Ising model on the trillium lattice, with J₁, J₂, J₃ and Y

The infinite trillium lattice has sites (2,1,−1), (0,0,0), (−1,2,1), (1,−1,2), repeated with periods (4,0,0), (0,4,0) and (0,0,4), with metric R² = x² + y² + z². Each site has a spin σ = ±1, and H = Σ J σᵢσⱼ + Σ Y σᵢσⱼσₖσₗ, counting each pair once, with couplings labelled by symmetry class. Y acts on every image of the tetrahedron (−2,1,−1), (0,0,0), (−1,2,1), (1,−1,2) (6 per site).

class | R² | example | pairs per site
1 | 6 | (2,1,−1) to (0,0,0) | 3
2 | 14 | (0,0,0) to (3,2,1) | 6
3 | 16 | (0,0,0) to (4,0,0) | 3

Bound the ground-state energy per site, E₀, for (J₁, J₂, J₃, Y) = (3, 1, 2, −1), (−5, 1, 3, 1), (6, −7, 6, 3) and (12, −4, 7, 3).

With spatial averages C = ⟨σᵢσⱼ⟩ and U = ⟨σᵢσⱼσₖσₗ⟩, the energy per site is E = 3J₁C₁ + 6J₂C₂ + 3J₃C₃ + 6YU. An inequality that holds in every state of a small cluster can be averaged over all the cluster's symmetry images. That makes it a linear constraint on these moments in any configuration, periodic or not. Below, a, b, c, … are the values on a cluster's sites, in order, and brackets give the classes of their pairs. Each step adds a constraint that the last optimum violates, and minimizes E again. The steps were picked from a wider search, with the final certificate known.

For (3, 1, 2, −1), E = 9C₁ + 6C₂ + 6C₃ − 6U. Term by term, E ≥ −27 at the moments (C₁, C₂, C₃, U) = (−1, −1, −1, 1).
On the triangle a (2,1,−1), b (0,0,0), c (4,0,0) [ab, ac in class 1; bc in 3], ⟨(a+b+c)²⟩ = 3 + 4C₁ + 2C₃ ≥ 1, as the sum is odd, so L₁ = 1 + 2C₁ + C₃ ≥ 0. It was −2 at the last optimum; now linear programming gives E ≥ −18 at (0, −1, −1, 1).
On the equilateral triangle a (1,3,−2), b (0,0,0), c (3,2,1) [all pairs in class 2], (a+b+c)² ≥ 1 gives L₂ = 1 + 3C₂ ≥ 0. It was −2; now E ≥ −14 at (0, −1/3, −1, 1).
On (0,0,0), (4,0,0), (2,1,3) [ac, bc in 2; ab in 3], (a+b+c)² ≥ 1 gives L₃ = 1 + 2C₂ + C₃ ≥ 0. It was −2/3; now E ≥ −13 at (−1/3, −1/3, −1/3, 1).
On a (2,1,−1), b (0,0,0), c (4,0,0), d (3,−2,1), e (2,1,3) [ab, ac, cd in 1; ad, bd, be, ce, de in 2; ae, bc in 3], ⟨(a+b+c+d+e)²⟩ = 5 + 6C₁ + 10C₂ + 4C₃ ≥ 1, so L₄ = 2 + 3C₁ + 5C₂ + 2C₃ ≥ 0. It was −4/3; now E ≥ −12 at (0, 0, −1, 1).
On a (1,−1,−2), b (2,1,−1), c (0,0,0), d (4,0,0), e (3,2,1), add these lines, whose means follow the arrows:
  ac + bc + bd + de → 4C₁
  ad + ce → 2C₂
  2cd → 2C₃
  −(abce + abde) → −2U
Over 2⁵ states the least sum is −2, so L₅ = 1 + 2C₁ + C₂ + C₃ − U ≥ 0. It was −1; now E ≥ −15/2 at (1/2, 0, −1, 1).
On the sites of L₅, add:
  cd → C₃
  −(abce + abde) → −2U
Over 2⁵ states the least sum is −1, so L₆ = 1 + C₃ − 2U ≥ 0. It was −2; now E ≥ −6 at (0, 0, −1, 0).
The certificate is E + 6 = (1/4)L₁ + (1/2)L₄ + (7/2)L₅ + (5/4)L₆, in which no term is negative. From above, a search of periodic cells suggests σ = −1 only where x + y + z ≡ 0, 2 mod 8 (8-site cell). Per cell 12 of 24, 24 of 48 and 24 of 24 pairs are antiparallel, which matches the optimum, so E₀ = −6.
Relative to the ordering energy (a uniformly random configuration’s energy minus this one’s), 6, the gap went 350%, 200%, 133%, 117%, 100%, 25%, 0, and dropping one constraint reopens it to 70% (L₅) or 25% (L₆). Dropping just L₁ or L₄ costs nothing. For general couplings the multipliers are (14J₃ + 14Y − J₁ − 10J₂)/4 on L₁, (2J₂ + 2J₃ + 2Y − J₁)/2 on L₄, (5J₁ + 2J₂ − 10J₃ − 10Y)/2 on L₅ and (10J₃ − 5J₁ − 2J₂ − 2Y)/4 on L₆. Varying Y alone, the proof holds for −15/14 ≤ Y ≤ −3/10.

For (−5, 1, 3, 1), E = −15C₁ + 6C₂ + 9C₃ + 6U. With L₁ to L₆, E ≥ −30 at (1, 0, −1, −1).
On the sites of L₁, (b+c−a)² ≥ 1 gives L₇ = 1 − 2C₁ + C₃ ≥ 0. It was −2; now E ≥ −16 at (1/3, −1/3, −1/3, −1).
On the tetrahedron a (−2,1,−1), b (0,0,0), c (−1,2,1), d (1,−1,2), add:
  −(ac + bd) → −2C₁
  abcd → U
Over 2⁴ states the least sum is −1, so L₈ = 1 − 2C₁ + U ≥ 0. It was −2/3; now E ≥ −15 at (0, 0, −1, −1).
On the sites of L₅, add:
  cd → C₃
  abce + abde → 2U
Over 2⁵ states the least sum is −1, so L₉ = 1 + C₃ + 2U ≥ 0. It was −2; now E ≥ −12 at (1/3, −1/3, −1/3, −1/3).
On a (−2,1,−1), b (2,1,−1), c (0,0,0), d (−1,−2,1), e (1,−1,2), add:
  −(ac + bc + de) → −3C₁
  ad + be → 2C₂
  ab → C₃
  acde + bcde → 2U
Over 2⁵ states the least sum is −2, so L₁₀ = 2 − 3C₁ + 2C₂ + C₃ + 2U ≥ 0. It was −2/3; now E ≥ −54/5 at (1/5, −1/5, −3/5, −1/5).
On a (1,−1,−2), b (1,3,−2), c (2,1,−1), d (0,0,0), e (4,0,0), f (3,2,1), add:
  2ad − 2cf − 3ac − 4ce − 5bc − 6cd → −18C₁
  4bd + 2df + ae + bf → 8C₂
  4(ab + de) → 8C₃
  be − af → 0, in a further class 4, with R² = 22
  3(acef + bcef) + 2acdf → 8U
Over 2⁶ states the least sum is −10, so L₁₁ = 5 − 9C₁ + 4C₂ + 4C₃ + 4U ≥ 0. It was −4/5; now E ≥ −10 at (1/9, −1/9, −7/9, −1/9).
The certificate is E + 10 = L₃ + 3L₇ + L₉ + L₁₁. Take σ = −1 only where 3x + 3y + 2z ≡ 0, 1, 4, 5, 8, 15, 19, 21, 23 mod 24 (24-site cell). Per cell 32 of 72, 80 of 144 and 64 of 72 pairs are antiparallel, which matches the optimum, so E₀ = −10.
Relative to the ordering energy, 10, the gap went 200%, 60%, 50%, 20%, 8.0%, 0, and dropping one constraint reopens it to 0.75% (L₃), 13% (L₇), 5.0% (L₉) or 8.0% (L₁₁). The simpler choice of σ = −1 only where 2x + 2y + z ≡ 0, 1, 2, 4, 5, 7, 11, 14 mod 16 (16-site cell) has moments (1/6, −1/6, −2/3, 0), so the certificate's nonzero terms are L₉ = 1/3 and L₁₁ = 1/6, and it lies 1/3 + 1/6 = 1/2 above the lower bound.

For (6, −7, 6, 3), E = 18C₁ − 42C₂ + 18C₃ + 18U. With L₁ to L₁₁, E ≥ −60 at (−1, 1, 1, −1).
On (−2,1,−1), (0,0,0), (−1,2,1) [all pairs in class 1], (a+b+c)² ≥ 1 gives L₁₂ = 1 + 3C₁ ≥ 0. It was −2, but (−1/3, 1, −1/3, −1/3) still reaches −60.
On the sites of L₃, (a+b−c)² ≥ 1 gives L₁₃ = 1 − 2C₂ + C₃ ≥ 0. It was −4/3; now E ≥ −48 at (−1/3, 1, 1, −1).
On (0,0,0), (3,2,1), (1,3,2) [bc in 1; ab, ac in 2], (b+c−a)² ≥ 1 gives L₁₄ = 1 + C₁ − 2C₂ ≥ 0. It was −4/3; now E ≥ −32 at (−1/3, 1/3, −1/3, −1/3).
On a (1,−1,−2), b (2,1,−1), c (0,0,0), d (4,0,0), e (3,2,1), f (1,3,2), g (2,1,3), add:
  ac + bc + be + eg + fg − de → 4C₁
  ad − (bf + ce + dg) − 2(cf + cg) → −6C₂
  2cd → 2C₃
  abce + abde + bdef + defg → 4U
Over 2⁷ states the least sum is −4, so L₁₅ = 2 + 2C₁ − 3C₂ + C₃ + 2U ≥ 0. It was −2/3; now E ≥ −132/5 at (−1/5, 1/5, −3/5, −1/5).
On a (2,1,−1), b (0,0,0), c (4,0,0), d (0,4,0), e (−1,2,1), f (3,2,1), g (1,3,2), k (2,1,3), add:
  2(af + de + eg + fk) + dg − cf → 8C₁
  −(ck + df) − 2(ad + ag + bf + bk + ek) − 4ae → −16C₂
  4ak + 2(bc + bd) → 8C₃
  cg − dk → 0, in class 4
  2(acfg + degk) + cfgk + dfgk → 6U
Over 2⁸ states the least sum is −10, so L₁₆ = 5 + 4C₁ − 8C₂ + 4C₃ + 3U ≥ 0. It was −2/5; now E ≥ −26 at (0, 1/3, −1/3, −1/3).
The certificate is E + 26 = (1/2)L₉ + (13/2)L₁₃ + 7L₁₅ + L₁₆. Take σ = +1 only where x + y − z ≡ 0 mod 3 (12-site cell). Per cell 18 of 36, 24 of 72 and 24 of 36 pairs are antiparallel, which matches the optimum, so E₀ = −26.
Relative to the ordering energy, 26, the gap went 131%, 131%, 85%, 23%, 1.5%, 0, and dropping one constraint reopens it to 1.3% (L₉), 7.7% (L₁₃), 11% (L₁₅) or 1.5% (L₁₆). As C₃ = −1/3 + (1/3)L₉ − (2/3)L₁₃ − (4/3)L₁₅ + (2/3)L₁₆, any configuration within ε of E₀ has −1/3 − (4/21)ε ≤ C₃ ≤ −1/3 + (2/3)ε.

For (12, −4, 7, 3), E = 36C₁ − 24C₂ + 21C₃ + 18U. With L₁ to L₁₆, E ≥ −531/19 at (−5/19, 3/19, −9/19, −5/19).
On a (−2,1,−1), b (2,1,−1), c (0,0,0), d (4,0,0), e (0,4,0), f (−1,2,1), g (3,2,1), k (1,3,2), l (2,1,3), add:
  2(bc + ef + gl) + ac + bd + bg + cf + ek + fk + gk + kl → 14C₁
  −(ae + bk + ck + dl + eg + fl) − 2(be + bf + cg + cl) → −14C₂
  2(ab + bl + cd + ce) → 8C₃
  acfk + aefk + bdgk + dgkl + efkl + egkl → 6U
Over 2⁹ states the least sum is −10, so L₁₇ = 5 + 7C₁ − 7C₂ + 4C₃ + 3U ≥ 0. It was −12/19; now E ≥ −183/7 at (−1/3, 1/21, −1/3, −1/3).
On a (3,2,−3), b (1,−1,−2), c (1,3,−2), d (2,1,−1), e (0,0,0), f (4,0,0), g (0,4,0), k (−1,2,1), l (3,2,1), m (1,3,2), add:
  2(ac + be + cd + de + dl + fl + gk + gm + km) + ad + bd + cg + df + ek + lm → 24C₁
  2(ce + cl + el) + ab + af + bf + dg + dk + dm → 12C₂
  2(al + bc + cm + ef + eg + kl) → 12C₃
  ae + bl + cf − (ag + bk + fm) → 0, in class 4
  2(acde + bdel + cdfl) + abde + acdf + acdg + bdek + bdfl + dflm → 12U
Over 2¹⁰ states the least sum is −12, so L₁₈ = 1 + 2C₁ + C₂ + C₃ + U ≥ 0. It was −2/7; now E ≥ −25 at (−3/11, 5/33, −7/33, −13/33).
The certificate is E + 25 = L₉ + 4L₁₇ + 4L₁₈. Take σ = −1 only where 3x + 3y + 4z ≡ 0, 1, 5, 7, 9, 11, 15, 16, 20 mod 24 (24-site cell). Per cell 40 of 72, 64 of 144 and 64 of 72 pairs are antiparallel, and the moments are (−1/9, 1/9, −7/9, −1/9), so E₀ = −25.
Relative to the ordering energy, 25, the gap went 12%, 4.6%, 0, and dropping one constraint reopens it to 2.0% (L₉), 10% (L₁₇) or 4.6% (L₁₈). The simpler choice of σ = −1 only where 2x + 2y + z ≡ 0, 2, 3, 5, 6, 9, 12, 15 mod 16 (16-site cell) has moments (−1/6, 1/6, −2/3, 0), so the certificate's nonzero terms are L₉ = 1/3 and L₁₈ = 1/6, and it lies 1/3 + 4·(1/6) = 1 above the lower bound.

The searches whose results were kept took 3 s.